Gap of a valence-bond solid of spins 3/2 and 1

An infinite chain repeats the sites A, B, C, D, E, of spins 3/2, 1, 1, 1, 3/2. H = Σhᵢ has P(5/2) on AB, 2P(2) on BC, 3P(2) on CD, 3P(5/2) on DE and P(2) + 3P(3) on EA, where P(J) projects two neighbours on total spin J. Bound the bulk gap Δ.

All bounds are rounded outwards (lower ones down, upper ones up). The percentage width comes from the printed bounds, as does the percentage after “at least”, which is rounded down.

The ground state Ω has n = 1, 1, 1, 1, 2 spin-½ singlets on AB, BC, CD, DE, EA, which caps J at 3/2, 1, 1, 3/2, 1, and is unique by the AKLT argument. With x = Sᵢ·Sᵢ₊₁:
AB: J = 1/2, 3/2, 5/2 has x = −5/2, −1, 3/2, so h = (2x + 5)(x + 1)/20
BC: J = 0, 1, 2 has x = −2, −1, 1, so h = (x + 2)(x + 1)/3
CD: J = 0, 1, 2 has x = −2, −1, 1, so h = (x + 2)(x + 1)/2
DE: J = 1/2, 3/2, 5/2 has x = −5/2, −1, 3/2, so h = 3(2x + 5)(x + 1)/20
EA: J = 0, 1, 2, 3 has x = −15/4, −11/4, −3/4, 9/4, so h = −(4x + 15)(4x + 11)(4x − 27)/2880

Upper bounds. The single mode ΣuᵢSᵢᶻΩ is orthogonal to Ω. Sᵢᶻ raises a bond's total spin J by at most 1, so the bond costs K|uᵢ − uᵢ₊₁|², with K the product of the top J's probability, the mean squared matrix element and the first penalty. Correlations are ⟨SᵢᶻSⱼᶻ⟩ = (Sᵢ+1)(Sⱼ+1)/3 times −n/(n+2) for each bond between.
bond | J: probability | squared element | K | −n/(n+2)
AB | 1/2: 4/9, 3/2: 5/9 | 3/2 → 5/2: 3/10 | 1/6 | −1/3
BC | 0: 1/3, 1: 2/3 | 1 → 2: 5/18 | 10/27 | −1/3
CD | 0: 1/3, 1: 2/3 | 1 → 2: 5/18 | 5/9 | −1/3
DE | 1/2: 4/9, 3/2: 5/9 | 3/2 → 5/2: 3/10 | 1/2 | −1/3
EA | 0: 3/8, 1: 5/8 | 1 → 2: 2/3 | 5/12 | −1/2
For uᵢ = (−1)ⁱ a cell has energy 217/27 and squared norm 6728/483, so Δ ≤ 0.577. Multiplying uᵢ by 6, 3, −1, 2, 0 on A, B, C, D, E changes these to 1757/54 and 12807/161, so Δ ≤ 0.410. Optimizing a plane wave that alters Ω's matrix-product tensors on 1, 2, 3, 4 sites (13, 42, 124, 372 parameters, 0.4 s) gives Δ ≤ 0.409, 0.3880, 0.3864, 0.3862 at a phase per cell of π. On 3 sites, waves with Sᶻ = 0, 1, 2 give 0.3864, 0.3864, 1.15.

On three sites the penalized spins of the two bonds overlap by 6j symbols. The lowest sectors of h₁ + h₂ with several states in which both bonds can be penalized:
sites | total spin | bond spins | overlaps | least nonzero level
ABC | 3/2 | 5/2 × 2 | [[√5/10]] | 10E² − 30E + 19 = 0, E = (15 − √35)/10
ABC | 5/2 | 5/2 × 2 | [[√30/10]] | 5E² − 15E + 7 = 0, E = (15 − √85)/10
BCD | 1 | 2 × 2 | [[1/6]] | 6E² − 30E + 35 = 0, E = (15 − √15)/6
BCD | 2 | 2 × 2 | [[1/2]] | 2E² − 10E + 9 = 0, E = (5 − √7)/2
CDE | 3/2 | 2 × 5/2 | [[√5/10]] | 20E² − 120E + 171 = 0, E = (30 − 3√5)/10
CDE | 5/2 | 2 × 5/2 | [[√30/10]] | 10E² − 60E + 63 = 0, E = (30 − 3√30)/10
DEA | 1 | 5/2 × 2 | [[√5/10]] | 20E² − 80E + 57 = 0, E = (20 − √115)/10
DEA | 2 | 5/2 × 2,3 | [[√35/10,√2/10]] | 100E³ − 700E² + 1377E − 567 = 0, E = 0.5569
DEA | 3 | 5/2 × 2,3 | [[2√5/5,√5/5]] | 5E² − 35E + 54 = 0, E = (35 − √145)/10
EAB | 1 | 2 × 5/2 | [[√5/10]] | 20E² − 40E + 19 = 0, E = (10 − √5)/10
EAB | 2 | 2,3 × 5/2 | [[√35/10], [√2/10]] | 100E³ − 500E² + 659E − 189 = 0, E = 0.3968
EAB | 3 | 2,3 × 5/2 | [[2√5/5], [√5/5]] | 5E² − 25E + 28 = 0, E = (25 − √65)/10
Over all sectors, listed or not, the nonzero levels are at least 0.578 on ABC; 1.1771 on BCD; 1.3568 on CDE; 0.5568 on DEA; 0.3967 on EAB. As H² ≥ Σ(hᵢ + hᵢ₊₁)² − Σhᵢ², and h² is at most its largest weight times h, H² ≥ γH holds with γ, set by EA, equal to 0.5568 + 0.3967 − 3, which is not positive.

Lower bounds. Let εₘ be the least nonzero level of m consecutive terms with open ends. Terms more than 1 apart commute, so their products are ≥ 0, and ‖h‖ ≤ 3. Squaring the block and adding its translates, as Knabe did, then gives Δ ≥ (mεₘ − 3)/(m − 1), which no length below makes positive. Gosset and Mozgunov's weights j(m + 1 − j) on the terms give (28/27)(ε₆ − 9/28) at m = 6. More flexibly, a semidefinite program makes Σᵢⱼhᵢhⱼ/(m − |i − j|) − γΣhᵢ/m + Y⊗1 − 1⊗Y ≥ 0 on the block, where Y acts on the excited states of m − 1 terms, within each total spin. Over all translates Y cancels and only distant products are missing, so H² ≥ γH and Δ ≥ γ.
m | largest matrix | εₘ ≥ | its total spin and sites | Gosset–Mozgunov | unknowns in Y | γ | seconds
2 | 3 | 0.3967 | 2, EAB | none | 6 | fails (≈ −0.21) | 0.04
3 | 8 | 0.3925 | 2, DEAB | none | 49 | 0.302 | 0.2
4 | 21 | 0.3915 | 2, DEABC | none | 382 | 0.373 | 0.4
5 | 66 | 0.3942 | 2, DEABCD | none | 3099 | 0.3837 | 7
6 | 220 | 0.3935 | 5/2, DEABCDE | 0.0747 | – | not run | 0.5

What mattered at m = 4. Each version of that inequality is limited by a worst block state (uncertified), whose products at distance 0, 1, … add up to about the best γ, in units of its energy. With Y = 0 it has 8, 51, 35, 6% of its energy on successive terms, whereas Y forces equal shares, on average over where the block starts.
version | % of its energy in the leading parts of h | products by distance | γ
Y = 0 | EA(2): 50, AB(5/2): 35, DE(5/2): 9, BC(2): 6, the rest: <1 | 1.235, −1.172, 0.091, 0.0003 | 0.154
no products beyond distance 1 | EA(2): 38, AB(5/2): 32, BC(2): 11, DE(5/2): 11, the rest: 8 | 1.485, −1.306 | 0.179
full | EA(2): 45, AB(5/2): 40, BC(2): 7, DE(5/2): 6, the rest: 2 | 1.232, −0.930, 0.068, 0.003 | 0.373

So 0.3837 ≤ Δ ≤ 0.3862, a width of 0.65% of the upper bound. The bound from the best explicit u above is too high by at least 6.1%.